Testing the pair occupations of four fermion modes

Let pᵢ = ⟨nᵢ⟩ and pᵢⱼ = ⟨nᵢnⱼ⟩, in percent. Does any state, with any mixture of particle numbers, have these values?
  (a) p₁ = 35, p₂ = 80, p₃ = 30, p₄ = 70, p₁₂ = 15, p₁₃ = 10, p₁₄ = 10, p₂₃ = 20, p₂₄ = 60, p₃₄ = 20
  (b) p₁ = 50, p₂ = 90, p₃ = 50, p₄ = 50, p₁₂ = 40, p₁₃ = 20, p₁₄ = 20, p₂₃ = 50, p₂₄ = 50, p₃₄ = 30
  (c) p₁ = 50, p₂ = 65, p₃ = 45, p₄ = 25, p₁₂ = 25, p₁₃ = 15, p₁₄ = 15, p₂₃ = 20, p₂₄ = 15, p₃₄ = 10
  (d) p₁ = 44, p₂ = 56, p₃ = 62, p₄ = 52, p₁₂ = 18, p₁₃ = 30, p₁₄ = 12, p₂₃ = 34, p₂₄ = 20, p₃₄ = 30

(a) A two-body density matrix must obey the N-representability conditions D, G and Q. Their diagonal parts say that a pair's four outcomes have nonnegative probabilities, pᵢⱼ, pᵢ − pᵢⱼ, pⱼ − pᵢⱼ and 100 − pᵢ − pⱼ + pᵢⱼ:
modes | both | first only | second only | neither
1 2 | 15 | 20 | 65 | 0
1 3 | 10 | 25 | 20 | 45
1 4 | 10 | 25 | 60 | 5
2 3 | 20 | 60 | 10 | 10
2 4 | 60 | 20 | 10 | 10
3 4 | 20 | 10 | 50 | 20
For three modes, the unknown ⟨nᵢnⱼnₖ⟩ cancels between opposite outcomes. All three agree with probability 100 − pᵢ − pⱼ − pₖ + pᵢⱼ + pᵢₖ + pⱼₖ (the T1 condition), and i alone differs with pᵢ − pᵢⱼ − pᵢₖ + pⱼₖ (T2):
modes | agree | each alone differs
1 2 3 | 0 | 30, 55, 15
1 2 4 | 0 | 70, 15, 15
1 3 4 | 5 | 35, 10, 50
2 3 4 | 20 | 20, 50, 10

All pass, and a mixture of occupations has these values: 5% 0100, 40% 0101, 20% 0111, 10% 1001, 10% 1010, 15% 1100.

(b) For pairs:
modes | both | first only | second only | neither
1 2 | 40 | 10 | 50 | 0
1 3 | 20 | 30 | 30 | 20
1 4 | 20 | 30 | 30 | 20
2 3 | 50 | 40 | 0 | 10
2 4 | 50 | 40 | 0 | 10
3 4 | 30 | 20 | 20 | 30
For triples:
modes | agree | each alone differs
1 2 3 | 20 | 40, 20, 20
1 2 4 | 20 | 40, 20, 20
1 3 4 | 20 | 40, 20, 20
2 3 4 | 40 | 20, 20, 20

All pass, and a mixture of occupations has these values: 20% 0100, 30% 0111, 10% 1000, 20% 1101, 20% 1110.

(c) For pairs:
modes | both | first only | second only | neither
1 2 | 25 | 25 | 40 | 10
1 3 | 15 | 35 | 30 | 20
1 4 | 15 | 35 | 10 | 40
2 3 | 20 | 45 | 25 | 10
2 4 | 15 | 50 | 10 | 25
3 4 | 10 | 35 | 15 | 40
For triples:
modes | agree | each alone differs
1 2 3 | 0 | 30, 35, 35
1 2 4 | 15 | 25, 40, 20
1 3 4 | 20 | 30, 35, 15
2 3 4 | 10 | 40, 30, 20

All pass, and a mixture of occupations has these values: 10% 0011, 20% 0100, 20% 0110, 10% 1000, 15% 1010, 10% 1100, 15% 1101.

(d) For pairs:
modes | both | first only | second only | neither
1 2 | 18 | 26 | 38 | 18
1 3 | 30 | 14 | 32 | 24
1 4 | 12 | 32 | 40 | 16
2 3 | 34 | 22 | 28 | 16
2 4 | 20 | 36 | 32 | 12
3 4 | 30 | 32 | 22 | 16
For triples:
modes | agree | each alone differs
1 2 3 | 20 | 30, 34, 16
1 2 4 | −2 | 34, 30, 38
1 3 4 | 14 | 32, 14, 40
2 3 4 | 14 | 32, 18, 36

The negative entry for modes 1, 2 and 4 rules them out. In another form, X = n₁ + n₂ + n₄ − 1 is a whole number, so X(X − 1)/2 ≥ 0. As n² = n, its mean in percent would be
  100 − p₁ − p₂ − p₄ + p₁₂ + p₁₄ + p₂₄ = 100 − 44 − 56 − 52 + 18 + 12 + 20 = −2,
so no state has these values.